The best order of 4 unequal ions in a linear harmonic trap

4 classical particles move on the x axis: 1 of kind A (charge q = 1, trap energy 0.5x²), 1 of kind B (charge q = 2, trap energy 0.5x²), 1 of kind C (charge q = 3, trap energy 0.5x²) and 1 of kind D (charge q = 9, trap energy 0.5x²). A pair at distance r adds qq′/r. Find the order in the ground state, and enclose its energy E₀.

Bounds, including the cost of other orders, are rounded outwards (lower ones down, upper ones up), and the closest rival's energy down and its slack up. Percentages come from the printed bounds.

Clusters first. Write each trap energy as kx²/2. The k total 4, so Lagrange's identity bounds the trap energy below by Σ_pairs kk′r²/8, and each pair can be minimized alone.
pair | number | energy | best r | minimum
AB | 1 | (1/8)r² + 2/r | 2 | 1.5000
AC | 1 | (1/8)r² + 3/r | 2.289 | 1.9656
AD | 1 | (1/8)r² + 9/r | 3.302 | 4.0885
BC | 1 | (1/8)r² + 6/r | 2.884 | 3.1201
BD | 1 | (1/8)r² + 18/r | 4.16 | 6.4901
CD | 1 | (1/8)r² + 27/r | 4.762 | 8.5045
So E₀ ≥ 25.66. The sum of a triple's three such pair energies has the minimum (certified as below) BAC 6.845 (×1), BAD 12.249 (×1), CAD 14.647 (×1), CBD 18.802 (×1). Each pair lies in 2 triples, and dividing the total by 2 gives E₀ ≥ 26.27.

In a fixed order each pair energy is convex in x′ − x, so it lies above its tangent at trial positions, a constant force qq′/r². The particles then decouple. With G the net force on one from the others, minimizing kx²/2 − Gx gives E ≥ E_trial − Σ (kx − G)²/(2k) for that whole order. Take CBAD at −2.7, −0.8, 0.4, 3.1. For each later particle, a row gives the distance, the pair energy and the force on that particle.
C₁ | 1.9, 3.158, 1.662 | 3.1, 0.968, 0.312 | 5.8, 4.655, 0.803
B₂ | 1.2, 1.667, 1.389 | 3.9, 4.615, 1.183
A₃ | 2.7, 3.333, 1.235
particle | G | kx | slack
C₁ | −2.777 | −2.7 | 0.0030
B₂ | −0.91 | −0.8 | 0.0061
A₃ | 0.466 | 0.4 | 0.0022
D₄ | 3.221 | 3.1 | 0.0073
The rows' pair energies sum to 8.781 + 6.282 + 3.333, and the trap adds 8.850. The minimum for CBAD is therefore in [27.227, 27.247].

trial for CBAD | lower | upper | gap/E₀
equal spacing 2 from −3, matched to the equilibrium | 23.7 | 28.3 | 17%
equilibrium rounded to 0.1 | 27.227 | 27.247 | 0.073%
equilibrium rounded to 0.01 | 27.241054 | 27.241109 | 0.00020%
equilibrium rounded to 0.001 | 27.2410927 | 27.2410994 | 2.5×10⁻⁵%
Measured from the final upper bound, the cluster bounds leave 5.8% and 3.6%.

The closest rival, CABD, taken at −2.6, −0.92, 0.25, 3.27, has the unbalanced forces 0.015, 0.009, −0.024, −0.0002, so it can't go below its energy less its slack, 27.489 − 0.001 = 27.488. Certifying all 12 orders (up to reflection) at their equilibria, in interval arithmetic, took under 0.01 s.
rank | order | spacings | E, at least
1 | CBAD | 1.91, 1.23, 2.73 | 27.2410984
2 | CABD | 1.68, 1.17, 3.02 | 27.489
3 | BCAD | 1.73, 1.44, 2.76 | 28.34
4 | BACD | 1.35, 1.29, 3.28 | 28.96
5 | ACBD | 1.22, 1.69, 3.03 | 29.81
6 | ABCD | 1.07, 1.60, 3.28 | 30.27
7 | BDAC | 2.43, 2.08, 1.76 | 32.83
8 | BADC | 1.39, 1.99, 2.89 | 33.30
9 | ADBC | 1.77, 2.53, 1.89 | 33.61
10 | ABDC | 1.05, 2.36, 2.86 | 34.86
11 | ADCB | 1.75, 2.81, 1.67 | 35.01
12 | ACDB | 1.17, 2.73, 2.39 | 35.72
The first equilibrium's energy is at most 27.2410985. So 27.2410984 ≤ E₀ ≤ 27.2410985, and the ground state is CBAD. Any inequivalent order costs at least 0.24 more, about 0.88% of E₀.